Sums of squares for a spin-½ chain of period two with XZZ, XX, YY and Z terms

Each cell n ∈ ℤ has two spins ½, with Pauli matrices (Xₙ, Yₙ, Zₙ) and (X′ₙ, Y′ₙ, Z′ₙ), and

H = Σₙ [X′ₙZₙ₊₁Z′ₙ₊₁ + 0.5 XₙX′ₙ − YₙY′ₙ − Z′ₙ].

Bound the ground-state energy per cell, e, by writing H as a constant plus squares.

Bounds are rounded outwards (lower ones down, upper ones up), but values after ≈ are rounded to the nearest. Gaps come from the printed numbers.

Term by term, e ≥ −3.5. Anticommuting terms do better: (X′₁Z₂Z′₂ − Y₁Y′₁ − Z′₁)² = 3, which leaves 0.5X₁X′₁, so e ≥ −√3 − 0.5 ≥ −2.233.

A square A†A has a nonnegative mean, and a Pauli string's lies in [−1, 1]. Write ≃ for equality once summed over translates.
A = 9 − 4Z′₁ + 8X₁X′₁ has A†A = 161 − 72Z′₁ + 144X₁X′₁.
B = 6 − 3Z′₁ − 4Y₁Y′₁ + 4X′₁Z₂Z′₂ has B†B = 77 − 36Z′₁ − 48Y₁Y′₁ + 48X′₁Z₂Z′₂.
The summand of H is then ≃ (1/288) A†A + (1/48) B†B − 623/288, so e ≥ −623/288 ≈ −2.1632.

Matrix-product states of bond dimension χ give e ≤ −2.0984 (χ = 2) and −2.1018 (χ = 4 to 32). From its unrounded means, the best has ⟨A†A⟩ = 0.95 and ⟨B†B⟩ = 2.786. With their weights these contribute 0.0033 + 0.0580 = 0.0613, which up to rounding is its excess over −623/288. The best product state found has −1.4142, which puts the correlation energy at about 0.6876. Gaps to −2.1018 below are fractions of that.

A semidefinite program finds the best squares built from all strings, of limited length, in a window of sites (ordered 1, 1′, 2, …), with leftover terms of H bounded by their size:

most factors | most sites spanned | window | strings | e ≥ | gap | time
1 | 1 | 4 | 13 | −2.803 | 102% | 0.02 s
1 | 1 | 12 | 37 | −2.803 | 102% | 0.03 s
2 | 2 | 4 | 40 | −2.160 | 8.5% | 0.03 s
2 | 2 | 10 | 112 | −2.119 | 2.5% | 0.6 s
2 | 3 | 6 | 100 | −2.114 | 1.8% | 0.3 s
3 | 3 | 4 | 112 | −2.160 | 8.5% | 0.2 s
3 | 3 | 6 | 208 | −2.1051 | 0.48% | 5 s
2 | 3 | 10 | 184 | −2.1083 | 0.95% | 6 s

So −2.1051 ≤ e ≤ −2.1018. The lower bound comes from the row (3, 3, 6), by a separate certificate that is not printed. The row (2, 3, 6) falls from −2.114 to −2.127 when the squares may not use X′ₙ anywhere, −2.123 without Y′ₙ, −2.120 without ZₙZ′ₙ, −2.120 without YₙZ′ₙ, −2.115 without Yₙ, −2.115 without X′ₙX′ₙ₊₁, −2.115 without ZₙY′ₙ and −2.115 without X′ₙXₙ₊₁. Other strings, which it uses no more than these, were not tested.

uncertified mean | best row's optimum | trial state
X′ₙZₙ₊₁Z′ₙ₊₁ | −0.484 | −0.473
XₙX′ₙ | −0.868 | −0.866
YₙY′ₙ | 0.699 | 0.705
Z′ₙ | 0.488 | 0.492